Spin conditions in density-matrix bounds: BeNH₂ with N–H at 1.5 Å, (7e, 8o)

The model geometry is planar C2v, with these bond lengths in Å: Be–N 1.51; each N–H 1.02. Angle: H1–N–H2 109°. From there N–H1 and N–H2 are set to 1.5 Å, the pieces moving rigidly. H is the Coulomb Hamiltonian of 7 electrons in the 8 natural orbitals of a ²A₁ CASSCF/def2-SVP solution, with 3 inner orbitals (3 a₁) kept full. This finite model is defined by its integrals in double precision, and its lower bounds say nothing about the continuum.

Orbitals (C2v labels; main atomic weights; outer means beyond the valence shells):
1 (b₁): N 2pπ
2 (a₁): σ(N–H); N 2p 50%, H 1s 38%
3 (b₂): σ(N–H); N 2p 54%, H 1s 45%
4 (a₁): on Be; Be 2s 73%, Be 2p 21%
5 (a₁): σ*(N–H); H 1s 59%, N 2p 29%
6 (b₂): σ*(N–H); H 1s 54%, N 2p 46%
7 (b₁): π*(Be–N); Be 2p 59%, N 2p 9%, non-valence 32%
8 (b₂): partly outer

The determinant Φ with occupations |22210000⟩ and unpaired spins up lies at −69.9807 hartree. E is H's lowest doublet eigenvalue, in millihartree (mEh) from there, and −E will be called the correlation energy. How much does each way of imposing the spin tighten the lower bound, and can the bounds order the doublet and the quartet of this H?

Energy bounds are rounded outwards (lower ones down, upper ones up). The gaps and percentages that follow come from the printed numbers.

⟨H⟩ is linear in the one- and two-electron density matrices (the moments), so its minimum under conditions that every state obeys is a lower bound, here certified in interval arithmetic. The minimizing moments are called the optimum. With annihilators a, occupations n = a†a and their total N, ⟨B†B⟩ ≥ 0 for any linear combination B of monomials aa (D), a†a† (Q) or a†a (G). For aaa (T1) or a†aa (T2), the three-electron terms cancel in ⟨B†B + BB†⟩ ≥ 0. T2′ is ⟨B†B + CC†⟩ ≥ 0, where C is of type a†aa and B adds single annihilators to it.

Full CI (602 ²A₁ functions) gives a state Ψ with the leading weights |22210000⟩ 0.901, |21111100⟩ 0.029, |22010200⟩ 0.016, |20212000⟩ 0.016, |02210020⟩ 0.0072, |11211010⟩ 0.0072 and occupations 1.965, 1.920, 1.910, 1.000, 0.088, 0.078, 0.033, 0.006. Ψ proves E ≤ −126.326 and is numerically exact, so a lower bound's gap to that is its own slack. The lowest quartet (⁴B₁, led by |12211000⟩ 0.877, |12111100⟩ 0.037) is at most 88.064 and the lowest sextet (⁶B₁, led by |12111100⟩ 0.927, |12111001⟩ 0.030) is at most 320.3.

With only ⟨X(N − 7)⟩ = 0, for X = 1 or a†a, every spin is admitted. ⟨X(S_z − 1/2)⟩ = 0 admits every S ≥ 1/2. ⟨S²⟩ = 3/4 can also be put on spin-averaged moments. One can also fix ⟨S²⟩ together with any S_z of the doublet. In the top component, S_z = 1/2, which is Ψ's and has 4 ↑ and 3 ↓ electrons, ⟨S₋S₊⟩ = 3/4 − 1/2×3/2 = 0, so ⟨XS₊⟩ = 0 as well.

Lower bounds on E, with gaps over the correlation energy (– was not run):
imposed | moments | DQG | DQG+T1 | DQG+T1+T2′ | seconds | ⟨S²⟩ at DQG
no spin | 337 | −140.22 (11%) | −132.94 (5.2%) | −127.095 (0.61%) | 0.2/0.4/2.8 | 0.69
S², averaged | 337 | −140.17 (11%) | −132.82 (5.1%) | −127.084 (0.60%) | 0.2/0.5/3.5 | 0.75
S_z = 1/2 alone | 840 | −138.00 (9.2%) | −131.20 (3.9%) | – | 1.3/2.6 | 0.77
S², S_z = 1/2, S₊ | 840 | −137.59 (8.9%) | −131.07 (3.8%) | −126.910 (0.46%) | 1.0/2.2/16 | 0.75

The top component closes 19% of the averaged DQG gap.

With S_z = 1/2 alone, the DQG optimum breaks ⟨XS₊⟩ = 0 for X = a†₆↓a₆↑.
term of XS₊ | Ψ | that optimum
a†₁↑a†₆↓a₆↑a₁↓ | 0.001 | 0.007
a†₂↑a†₆↓a₆↑a₂↓ | 0.002 | 0.001
a†₃↑a†₆↓a₆↑a₃↓ | −0.004 | −0.003
a†₄↑a†₆↓a₆↑a₄↓ | 0.000 | 0.003
a†₅↑a†₆↓a₆↑a₅↓ | −0.015 | −0.015
n₆↓ − n₆↑n₆↓ | 0.018 | 0.019
a†₆↓a†₇↑a₇↓a₆↑ | −0.001 | 0.000
a†₆↓a†₈↑a₈↓a₆↑ | 0.000 | 0.001
sum | 0.001 (0 before rounding) | 0.013

Even in the top component, the DQG optimum violates T1, for example on orbitals 3 [σ(N–H)] and 5, 6 [σ*(N–H)]. Take B₁ = a₅↓a₅↑a₃↓ and B₂ = a₆↓a₆↑a₃↓ (braces are anticommutators).
rounded mean of | Ψ | DQG
{B₁†, B₁} = n₃↓n₅↑n₅↓ + (1−n₃↓)(1−n₅↑)(1−n₅↓) = 1 − n₃↓ − n₅↑ − n₅↓ + n₃↓n₅↑ + n₃↓n₅↓ + n₅↑n₅↓ | 0.038 | 0.038
{B₂†, B₂} = n₃↓n₆↑n₆↓ + (1−n₃↓)(1−n₆↑)(1−n₆↓) | 0.010 | 0.000
{B₁†, B₂} = [n₃↓ + (1−n₃↓)]a†₅↑a†₅↓a₆↓a₆↑ = a†₅↑a†₅↓a₆↓a₆↑ | 0.015 | 0.018
In the last column B₂ has a mean square of about zero, which by Cauchy–Schwarz leaves no room for such a cross term. For B = B₁ − 2B₂, ⟨B†B + BB†⟩ = 0.038 + 4×0.000 − 4×0.018 = −0.034, against 0.018 in Ψ. Alone, this 2×2 block gives E ≥ −137.46, closing 1.2% of the gap.

There too, the DQG optimum violates T2, for example on orbitals 2, 3 [σ(N–H)] and 6 [σ*(N–H)]. Take B₁ = a†₃↑a₆↓a₂↓ and B₂ = a†₂↑a₆↓a₃↓.
rounded mean of | Ψ | DQG
{B₁†, B₁} = n₂↓(1−n₃↑)n₆↓ + (1−n₂↓)n₃↑(1−n₆↓) = n₃↑ − n₂↓n₃↑ + n₂↓n₆↓ − n₃↑n₆↓ | 0.038 | 0.046
{B₂†, B₂} = (1−n₂↑)n₃↓n₆↓ + n₂↑(1−n₃↓)(1−n₆↓) | 0.010 | −0.001
{B₁†, B₂} = −[n₆↓ + (1−n₆↓)]a†₂↑a†₂↓a₃↓a₃↑ = −a†₂↑a†₂↓a₃↓a₃↑ | −0.015 | −0.017
The last column's −0.001 for B₂ is already impossible, and the cross term makes it worse. For B = B₁ + 2B₂, ⟨B†B + BB†⟩ = 0.046 − 4×0.001 − 4×0.017 = −0.026, against 0.018 in Ψ. Alone, this 2×2 block gives E ≥ −137.45, closing 1.2% of the gap.

With averaged moments, the DQG optimum violates T1, for example on orbitals 2, 3 [σ(N–H)], 4 [on Be] and 5, 6 [σ*(N–H)]. Take B₁ = a₆↑a₄↑a₃↓ and B₂ = a₅↑a₄↑a₂↓.
rounded mean of | averaged Ψ | DQG
{B₁†, B₁} = n₃↓n₄↑n₆↑ + (1−n₃↓)(1−n₄↑)(1−n₆↑) = 1 − n₃↓ − n₄↑ − n₆↑ + n₃↓n₄↑ + n₃↓n₆↑ + n₄↑n₆↑ | 0.016 | 0.008
{B₂†, B₂} = n₂↓n₄↑n₅↑ + (1−n₂↓)(1−n₄↑)(1−n₅↑) | 0.016 | −0.002
{B₁†, B₂} = [n₄↑ + (1−n₄↑)]a†₃↓a†₆↑a₅↑a₂↓ = a†₃↓a†₆↑a₅↑a₂↓ | −0.011 | −0.009
The last column's −0.002 for B₂ is already impossible, and the cross term makes it worse. For B = B₁ + B₂, ⟨B†B + BB†⟩ = 0.008 − 0.002 − 2×0.009 = −0.012, against 0.010 in the averaged Ψ.

The quartet is bounded with averaged moments and ⟨S²⟩ = 15/4. With the top component's bounds and the two trial energies, that encloses its height above the doublet.
conditions | quartet ≥ | at least | at most
DQG | −18.1 | −18.1 − (−126.326) = 108.226 | 88.064 − (−137.59) = 225.654
DQG+T1 | 18.4 | 18.4 − (−126.326) = 144.726 | 88.064 − (−131.07) = 219.134
DQG+T1+T2′ | 28.3 | 28.3 − (−126.326) = 154.626 | 88.064 − (−126.910) = 214.974
DQG proves that the doublet is the lower of the two in these orbitals, and the last rung pins the splitting to a width of 60.348, or 28% of the trial energies' difference.